Thermal correlation of the spin-½ XYZ model on the chain of linked squares at T = 20

The infinite chain of linked squares has sites A, B, C and D in each cell (x). With a bare letter meaning cell 0, the bonds of type 1 are the translates of A–B, A–C, B–D and C–D; those of type 2 are the translates of A–D(−1). Each site has Pauli matrices X, Y, Z, and H is the sum of −XᵢXⱼ − 2 YᵢYⱼ − 4 ZᵢZⱼ over bonds of type 1 and −2 XᵢXⱼ − 4 YᵢYⱼ − 8 ZᵢZⱼ over bonds of type 2. Bound ⟨Z₁Z₂⟩, where spin 1 is on A and spin 2 is on D(−1), in any equilibrium state at temperature T = 20 that has all of H's symmetries.

Bounds are rounded outwards (lower ones down, upper ones up), unless marked "about". Gaps come from the printed numbers.

In equilibrium no local operator a can lower the free energy, which gives the energy–entropy balance ⟨a†[H,a]⟩/T ≥ ⟨a†a⟩ ln(⟨a†a⟩/⟨aa†⟩). The right side is convex, and so at least its tangent (1 + t)⟨a†a⟩ − c⟨aa†⟩ whenever c ≥ eᵗ.

Number the nearby sites 3 = B, 4 = C, 5 = B(−1), 6 = C(−1). Then [H, X₁] = 4iZ₁Y₃ − 8iY₁Z₃ + 4iZ₁Y₄ − 8iY₁Z₄ + 8iZ₁Y₂ − 16iY₁Z₂ and [H, Z₁] = 2iY₁X₃ − 4iX₁Y₃ + 2iY₁X₄ − 4iX₁Y₄ + 4iY₁X₂ − 8iX₁Y₂, and so on. Symmetry, with complex conjugation, reduces the averages needed below to m₁ = ⟨Z₁Z₂⟩, m₂ = ⟨X₁X₂⟩, m₃ = ⟨Y₁Y₂⟩, m₄ = ⟨Y₁Y₃⟩, m₅ = ⟨Z₁Z₃⟩, m₆ = ⟨Y₂Y₃⟩, m₇ = ⟨Z₂Z₃⟩, m₈ = ⟨X₁X₃⟩ and m₉ = ⟨X₂X₃⟩. Each inequality is scaled to whole numbers.

For a lower bound:
a = −iY₂ + X₁Z₂ + iY₁ − Z₁X₂ has ⟨a†a⟩ = 4 − 4m₁ − 4m₂ − 4m₃, ⟨aa†⟩ = 4 + 4m₁ + 4m₂ − 4m₃ and ⟨a†[H,a]⟩ = −80 + 80m₁ + 80m₂ + 80m₃ + 32m₄ + 64m₅ − 32m₆ − 64m₇ + 16m₈ − 16m₉, and with t = 1/4, c = 9/7 gives −135 + 495m₁ + 495m₂ + 135m₃ + 56m₄ + 112m₅ − 56m₆ − 112m₇ + 28m₈ − 28m₉ ≥ 0.
a = −iY₂ − X₁Z₂ − iY₁ − Z₁X₂ has ⟨a†a⟩ = 4 − 4m₁ + 4m₂ + 4m₃, ⟨aa†⟩ = 4 + 4m₁ − 4m₂ + 4m₃ and ⟨a†[H,a]⟩ = −48 + 48m₁ − 48m₂ − 48m₃ + 32m₄ + 64m₅ + 32m₆ − 64m₇ + 16m₈ + 16m₉, and with t = 1/2, c = 5/3 gives −13 + 113m₁ − 113m₂ − 13m₃ + 12m₄ + 24m₅ + 12m₆ − 24m₇ + 6m₈ + 6m₉ ≥ 0.
a = X₂ + X₁ + iY₁Z₂ + iZ₁Y₂ has ⟨a†a⟩ = 4 − 4m₁ + 4m₂ + 4m₃, ⟨aa†⟩ = 4 + 4m₁ + 4m₂ − 4m₃ and ⟨a†[H,a]⟩ = −32 + 32m₁ − 32m₂ − 32m₃ + 32m₄ + 64m₅ + 32m₆ − 64m₇ + 16m₈ + 16m₉, and with t = 1, c = 11/4 gives 7 + 103m₁ + 7m₂ − 103m₃ + 8m₄ + 16m₅ + 8m₆ − 16m₇ + 4m₈ + 4m₉ ≥ 0.
The positive operator (1 + Z₂Z₃)(1 − Z₁Z₃) gives 1 − m₁ − m₅ + m₇ ≥ 0.
The positive operator (1 − X₁X₃)(1 − Y₁Y₃) gives 1 − m₄ − m₅ − m₈ ≥ 0.
Added with weights 4, 18, 3, 695, 232, these make 174 + 3628m₁ − 33m₂ − 3m₃ + 232m₄ + m₅ + 16m₆ − 233m₇ + 8m₉ ≥ 0. As no m exceeds 1 in size, m₁ ≥ −175/907, about −0.193.

For an upper bound:
a = X₂ + X₁ − iY₁Z₂ − iZ₁Y₂ has ⟨a†a⟩ = 4 + 4m₁ + 4m₂ − 4m₃, ⟨aa†⟩ = 4 − 4m₁ + 4m₂ + 4m₃ and ⟨a†[H,a]⟩ = 32 + 32m₁ + 32m₂ − 32m₃ + 32m₄ + 64m₅ − 32m₆ + 64m₇ + 16m₈ + 16m₉, and with t = 3/2, c = 9/2 gives 12 − 33m₁ + 12m₂ + 33m₃ + 2m₄ + 4m₅ − 2m₆ + 4m₇ + m₈ + m₉ ≥ 0.
a = −iY₂ + X₁Z₂ − iY₁ + Z₁X₂ has ⟨a†a⟩ = 4 + 4m₁ − 4m₂ + 4m₃, ⟨aa†⟩ = 4 − 4m₁ + 4m₂ + 4m₃ and ⟨a†[H,a]⟩ = 48 + 48m₁ − 48m₂ + 48m₃ + 32m₄ + 64m₅ + 32m₆ + 64m₇ + 16m₈ − 16m₉, and with t = 3/2, c = 9/2 gives 13 − 32m₁ + 32m₂ + 13m₃ + 2m₄ + 4m₅ + 2m₆ + 4m₇ + m₈ − m₉ ≥ 0.
a = −iY₂ − X₁Z₂ + iY₁ + Z₁X₂ has ⟨a†a⟩ = 4 + 4m₁ + 4m₂ − 4m₃, ⟨aa†⟩ = 4 − 4m₁ − 4m₂ − 4m₃ and ⟨a†[H,a]⟩ = 80 + 80m₁ + 80m₂ − 80m₃ + 32m₄ + 64m₅ − 32m₆ + 64m₇ + 16m₈ + 16m₉, and with t = 2, c = 15/2 gives 55 − 95m₁ − 95m₂ − 55m₃ + 4m₄ + 8m₅ − 4m₆ + 8m₇ + 2m₈ + 2m₉ ≥ 0.
The positive operator (1 − Z₂Z₃)(1 − Z₁Z₃) gives 1 + m₁ − m₅ − m₇ ≥ 0.
The positive operator (1 − X₁X₃)(1 − Y₁Y₃) gives 1 − m₄ − m₅ − m₈ ≥ 0.
Added with weights 4, 19, 7, 110, 37, these make 827 − 1295m₁ − 9m₂ − 6m₃ + 37m₄ + m₅ + 2m₆ + 38m₇ − m₉ ≥ 0. As no m exceeds 1 in size, m₁ ≤ 921/1295, about 0.711.

Imposing this for every a on k connected sites, at 12 equally spaced t up to ±1.375, with stationarity and positive density matrices on k + 1 sites, is a semidefinite program. Gaps are relative to a 14-site cluster's uncertified 0.36.
k | shapes of k sites | unknown averages | m₁ ≥ | m₁ ≤ | gap | time
1 | 2 | 6 | −1.000 | 1.000 | 556% | 0.2 s
2 | 2 | 15 | 0.069 | 0.545 | 132% | 0.2 s
3 | 3 | 102 | 0.234 | 0.456 | 62% | 3 s

At k = 3, the range is [−1.000, 1.000] without the balance inequalities, [0.208, 0.970] with only the negative t, [0.188, 0.458] with only the positive t, and [0.223, 0.466] with four t up to ±1.125. Leaving out stationarity gives [0.233, 0.457]. At other temperatures, with the t spaced to suit, it is [0.091, 0.105] at T = 80, [0.162, 0.217] at T = 40, [0.228, 0.810] at T = 10 and [0.127, 0.988] at T = 5.